Casimir inequalities for the spin-1 Heisenberg sawtooth chain

Each cell n ∈ ℤ has spins aₙ and bₙ of length 1 (ħ = 1), and

H = Σₙ [2 (aₙ·bₙ + bₙ·aₙ₊₁) + aₙ·aₙ₊₁].

Bound the ground-state energy per cell, e, in exact rationals by adding angular momenta.

Bounds and percentage ranges are rounded outwards (lower ends down, upper ends up), but a fraction's decimal after ≈ is rounded to the nearest. The gap and percentages come from the printed bounds.

Averaged over n, let x = ⟨aₙ·bₙ + bₙ·aₙ₊₁⟩/2 and y = ⟨aₙ·aₙ₊₁⟩, so that e = 4x + y. A block here is two groups of spins, with one coupling inside each and one between them. The pairs in a group of total length A add up to [A(A + 1) − Σs(s + 1)]/2, and groups of lengths A ≥ B have a scalar product in [−B(A + 1), AB]. A block's lowest level, averaged over its images under the lattice's symmetries, is a linear inequality on the means, and a linear program combines these.

Single bonds give x ≥ −2 and y ≥ −2, so e ≥ −8 − 2 = −10.

Blocks of three spins:
- With a₁ + a₂ of length 0, 1 or 2, 2 b₁·(a₁ + a₂) + a₁·a₂ is at least 0 − 2 = −2, −4 − 1 = −5 or −6 + 1 = −5, so 4x + y ≥ −5 (the last optimum had −10).
Then e = (4x + y) ≥ −5. An optimal point is x = −1, y = −1. Such blocks of four, five or six gain nothing in x and y alone.

All two-group blocks of up to six among seven consecutive spins (ordered a₁, b₁, a₂, …), with 9 unknowns, stay at −5.

From above, take products of blocks in which two groups at full length are coupled to their least total spin. The projection theorem gives the moments, and a bond between blocks has their product. Periods of 1, 2, 3 and 4 cells were searched.
- Single spins, repeated every cell: point a₁ up and b₁ down. Then x = −1 and y = 1, so e ≤ −3.
- Pairs, repeated every cell: couple a₁ with b₁ to a singlet, so that ⟨a₁·b₁⟩ = −2. Then x = (−2 + 0)/2 = −1 and y = 0, so e ≤ −4.
- Up to five spins, repeated every three cells: couple a₁ + a₂ (spin 2) with b₁ to total spin 1, pointing up, so that, for example, ⟨a₁·b₁⟩ = −3/2, ⟨aᶻ₁⟩ = 3/4 and ⟨bᶻ₁⟩ = −1/2; likewise b₂ + b₃ with a₃, pointing down. Then x = (−4×3/2 − 2×9/16)/6 = −19/16 and y = (1 + 2×3/8)/3 = 7/12, so e ≤ −25/6 ≈ −4.1667.

Numerically, locally translation-invariant density matrices on 7 spins certify e ≥ −4.9397 (0.9 s for the best cluster tried), and a matrix-product state of bond dimension 32 certifies e ≤ −4.9381 (0.7 s). The gap between the rational bounds −5 and −25/6 is 0.833, about 17% of |e| ≈ 4.9381. By the numerical bounds, the rational lower bound's own error is 7 to 8% of that gap.

The matrix-product state has x = −1.372 and y = 0.550 (uncertified).

With coupling J on the y bonds, e = 4x + Jy. Other blocks then matter too:
- a₁·a₂ ≤ 1×1, so y ≤ 1.
- With a₁ + a₂ of length 0, 1 or 2, b₁·(a₁ + a₂) + 2 a₁·a₂ is at least 0 − 4 = −4, −2 − 2 = −4 or −3 + 2 = −1, so x + y ≥ −2.
- a₂·(a₁ + a₃) ≥ −1×(2 + 1), so y ≥ −3/2.

J | optimal x, y | e ≥
0 to 1 | −3/2, 1 | −6 + J
1 to 4 | −1, −1 | −4 − J
4 to 8 | −1/2, −3/2 | −2 − (3/2)J